Weighted cluster bounds for the spinless t–V model on a chain with triangles and four sites per cell at n = 1/2

Spinless fermions move on an infinite one-dimensional lattice with sites A, B, C and D in each cell. Each cell's bonds, with the far end's cell offset in brackets, are of three types:
  α: A–C, B–C
  β: C–D, D–C(1)
  γ: D–D(1)
Coordination numbers are 1 for A and B, and 4 for C and D.

  H = Σ_bonds [−t T_ij + V q_i q_j],

with T_ij = c†_i c_j + h.c. and q_i = n_i − ½. Here t = 1 and V = 6. There are n = 1/2 fermions per site, or 2 per cell, and e is the ground-state energy per site. How well do clusters of 2 to 14 sites bound e from below?

Bounds are rounded outwards (lower ones down, upper ones up). Unless stated otherwise, gaps and percentages come from the printed numbers.

Single bonds. First write H as a sum of two-site operators h.
  α, 2 per cell (1 = A, 2 = C): h = −T_12 + 6 q_1 q_2. With N = 0 to 2 fermions the lowest levels are 1.5, −2.5 and 1.5.
  β, 2 per cell (1 = C, 2 = D): the same h as α.
  γ, 1 per cell (1 = D, 2 = D): the same h as α.
The minima add, so e ≥ [2 × (−2.5) + 2 × (−2.5) − 2.5]/4 = −3.1250.

Upper bounds come from trial states. Uncorrelated sites, filled at random, have energy 0. A Hartree–Fock state in a quadrupled cell (densities that differ by up to 0.92 on equivalent sites) gives e ≤ −1.3714. A matrix-product state of bond dimension 16 gives e ≤ −1.3891. A gap is the distance from a lower bound to −1.3891, relative to the energy 1.3891 gained over the uncorrelated sites.

Anderson's clusters. Averaging a ground state over the lattice's symmetries keeps its energy and gives equivalent terms equal means. The equivalent sites are A ~ B. So if a cluster operator h has the same total coefficient, for each type of term, as one cell of H − μ Σ q_i, then 4e = ⟨h⟩, which is at least the lowest level λ of h over all sectors of particle number. Each bound has its own best μ, and a cluster's means refer to a mixture of the lowest states of h with the right density. Several clusters (I, II, …) may share h, and then their λ add. In equal sharing, each of them counts once for every symmetric copy that it has per cell. The table gives the lower bound on e when each total is shared equally, and when the shares are optimized. Sites are named by position, so B1 is site B of cell 1.
row | sites | shape | bonds | largest sector | equal weights | optimized | gap | seconds
(a) | D0 C1 D1; A0 B0 C0 | triangle; path | 2β 1γ; 2α | 3 | −1.7654 | −1.7647 | 27% | <0.1
(b) | A0 C0 D0; D0 C1 D1 | path; triangle | 1α 1β; 2β 1γ | 3 | −2.1544 | −1.9249 | 39% | <0.1
(c) | D0 A1 C1 D1 | triangle, one dangling site | 1α 2β 1γ | 6 | −1.9017 | −1.9017 | 37% | <0.1
(d) | D0 A1 B1 C1 D1 | triangle, two dangling sites | 2α 2β 1γ | 10 | −1.5511 | −1.5511 | 12% | <0.1
(e) | D0 A1 C1 D1 C2 D2 | two triangles, one dangling site | 1α 4β 2γ | 20 | −1.9125 | −1.7511 | 26% | <0.1
(f) | C0 D0 A1 B1 C1 D1 | triangle, three dangling sites | 2α 3β 1γ | 20 | −1.6840 | −1.5481 | 11% | <0.1
(g) | D0 A1 B1 C1 D1 C2 D2 | two triangles, two dangling sites | 2α 4β 2γ | 35 | −1.5596 | −1.4467 | 4.1% | 0.1
(h) | D0 C1 D1 A2 C2 D2 C3 D3 | three triangles, one dangling site | 1α 6β 3γ | 70 | −1.9122 | −1.7495 | 26% | 0.2
(i) | D0 A1 B1 C1 D1 A2 C2 D2 | two triangles, three dangling sites | 3α 4β 2γ | 70 | −1.5545 | −1.4466 | 4.1% | 0.2
(j) | D0 C1 D1 A2 B2 C2 D2 C3 D3 | three triangles, two dangling sites | 2α 6β 3γ | 126 | −1.5694 | −1.4255 | 2.6% | 0.2
(k) | D0 A1 B1 C1 D1 A2 B2 C2 D2 | two triangles, four dangling sites | 4α 4β 2γ | 126 | −1.4589 | −1.4423 | 3.8% | 0.1
(l) | D0 C1 D1 A2 C2 D2 C3 D3 C4 D4 | four triangles, one dangling site | 1α 8β 4γ | 252 | −1.9201 | −1.7316 | 25% | 0.7
(m) | C0 D0 A1 B1 C1 D1 A2 B2 C2 D2 | two triangles, five dangling sites | 4α 5β 2γ | 252 | −1.5916 | −1.4420 | 3.8% | 0.4
(n) | D0 C1 D1 C2 D2 A3 C3 D3 C4 D4 C5 D5 | five triangles, one dangling site | 1α 10β 5γ | 924 | −1.9288 | −1.7295 | 25% | 2
(o) | D0 A1 B1 C1 D1 A2 B2 C2 D2 A3 C3 D3 | three triangles, five dangling sites | 5α 6β 3γ | 924 | −1.5049 | −1.4207 | 2.3% | 1
(p) | D0 C1 D1 C2 D2 A3 C3 D3 C4 D4 C5 D5 C6 D6 | six triangles, one dangling site | 1α 12β 6γ | 3432 | −1.9385 | −1.7253 | 24% | 23
(q) | C0 D0 A1 B1 C1 D1 A2 B2 C2 D2 A3 B3 C3 D3 | three triangles, seven dangling sites | 6α 7β 3γ | 3432 | −1.5283 | −1.4173 | 2.0% | 3
With equal weights (c), (e), (f), (g), (h), (i), (j), (l), (m), (n), (o), (p) and (q) each lose to some smaller cluster. Optimized, (g) with 7 sites beats every equal-weight row. At equal size, optimized (f) beats (e), (i) beats (h), (m) beats (l), (o) beats (n) and (q) beats (p) despite having fewer bonds.

Number the sites as listed, from 1. Row (a) has bonds β 12 23, γ 13 in I and α 13 23 in II. Its optimized weights, at μ = −0.097, round to
  h on I = −2(T_12 + T_23)/2 − T_13 + 12(q_1 q_2 + q_2 q_3)/2 + 6 q_1 q_3 − 0.134 q_2 + 0.097(q_1 + q_3)/2.
  h on II = −2(T_13 + T_23)/2 + 12(q_1 q_3 + q_2 q_3)/2 + 0.194(q_1 + q_2)/2 + 0.231 q_3.
With 0, 1, 2, … fermions the lowest levels are about 4.52, −3.496, −2.57, 4.48 on I; 2.79, −3.562, −3.562, 3.21 on II. The proved minima give e ≥ [−3.4964 − 3.5624]/4 = −1.7647.

Row (e) has bonds α 23, β 13 34 45 56, γ 14 46. Its optimized weights, at μ = −0.08, round to
  h = −2 T_23 − 0.85 T_13 − 0.98 T_34 − 0.17 T_45 − 0.42 T_14 − 0.58 T_46 + 12 q_2 q_3 + 4.82 q_1 q_3 + 5.13 q_3 q_4 + 1.19 q_4 q_5 + 0.86 q_5 q_6 + 4.23 q_1 q_4 + 1.77 q_4 q_6 + 0.16 q_2 + 0.08 q_3 + 0.02 q_1 + 0.05 q_4 + 0.01 q_6.
The levels are about 7.34, −4.51, −7.004, −7.005, −7.009, −4.33, 7.66. The proved minimum gives e ≥ −7.0087/4 ≥ −1.7522. A separate certificate, not shown, has less rounded coefficients, and its own minimum over all particle numbers gives −1.7511.

Row (f) has bonds α 35 45, β 12 25 56, γ 26. Its optimized weights, at μ = −0.14, round to
  h = −2(T_35 + T_45)/2 − 0.17 T_12 − 0.91 T_25 − 0.92 T_56 − T_26 + 12(q_3 q_5 + q_4 q_5)/2 + 0.14 q_1 q_2 + 6.03 q_2 q_5 + 5.83 q_5 q_6 + 6 q_2 q_6 + 0.28(q_3 + q_4)/2 − 0.01 q_1 + 0.15 q_5 + 0.07 q_2 + 0.07 q_6.
The levels are about 7.22, −5.08, −6.188, −6.192, −6.197, −4.74, 7.78. The proved minimum gives e ≥ −6.1966/4 ≥ −1.5492. A separate certificate with less rounded coefficients gives −1.5481.

Row (j) has bonds α 46 56, β 12 23 36 67 78 89, γ 13 37 79. In its certificate, at μ = −0.05, h is the sum over rows of the coefficient times the average of the operators.
operators | equal share | mean at equal shares (uncertified) | optimized coefficient, rounded
T_ij on β bonds, total −2:
  T_12, T_89 | 1/3 | 0.84 | −0.01
  T_23, T_78 | 1/3 | 0.40 | −0.15
  T_36, T_67 | 1/3 | 0.08 | −1.84
T_ij on γ bonds, total −1:
  T_13, T_79 | 2/3 | 0.40 | −0.65
  T_37 | 1/3 | 0.53 | −0.35
q_i q_j on β bonds, total 12:
  q_1 q_2, q_8 q_9 | 1/3 | −0.17 | 1.31
  q_2 q_3, q_7 q_8 | 1/3 | −0.04 | 1.75
  q_3 q_6, q_6 q_7 | 1/3 | −0.06 | 8.94
q_i q_j on γ bonds, total 6:
  q_1 q_3, q_7 q_9 | 2/3 | −0.04 | 1.4
  q_3 q_7 | 1/3 | −0.10 | 4.6
q_i on C, total 0.05:
  q_2, q_8 | 2/3 | −0.08 | 0.07
  q_6 | 1/3 | −0.05 | −0.02
q_i on D, total 0.05:
  q_1, q_9 | 1/2 | −0.08 | 0.07
  q_3, q_7 | 1/2 | −0.05 | −0.02
The terms that leave no choice add −2(T_46 + T_56)/2 + 12(q_4 q_6 + q_5 q_6)/2 + 0.1(q_4 + q_5)/2.
The levels are about 7.40, −3.65, −5.04, −5.690, −5.705, −5.700, −5.59, −4.97, −3.38, 7.60. The proved minimum gives e ≥ −5.7054/4 ≥ −1.4264. A separate certificate with less rounded coefficients gives −1.4255. Equal weights let ⟨T_12⟩ exceed ⟨T_36⟩ by 0.76, and the optimum brings both to about 0.17.

Reweighting (j) gains 0.1439, or 80% of its gap at equal weights. By the unrounded bounds of separate runs, reweighting only T_ij gives 90% of that gain, only q_i q_j gives 25% and only q_i gives 1%. Reweighting all but T_ij gives 34%, all but q_i q_j gives 91% and all but q_i gives over 99%.

The gap 0.0364 of (j) splits among the terms of H by the difference of their uncertified means:
term | coefficient per site | mean in the bound | in the best trial state | part of the gap
T_ij on α bonds | −0.5 | 0.4271 | 0.4120 | 0.0076
T_ij on β bonds | −0.5 | 0.1684 | 0.1596 | 0.0044
T_ij on γ bonds | −0.25 | 0.5529 | 0.4459 | 0.0268
q_i q_j on α bonds | 3 | −0.2112 | −0.2141 | −0.0087
q_i q_j on β bonds | 3 | −0.0529 | −0.0550 | −0.0063
q_i q_j on γ bonds | 1.5 | −0.1315 | −0.1231 | 0.0126

Result: −1.4173 ≤ e ≤ −1.3891, a gap of 2.0%. The lower bound comes from row (q), by a separate certificate that is not shown. The best mean-field energy found, −1.3714, is too high by 0.0177 to 0.0459.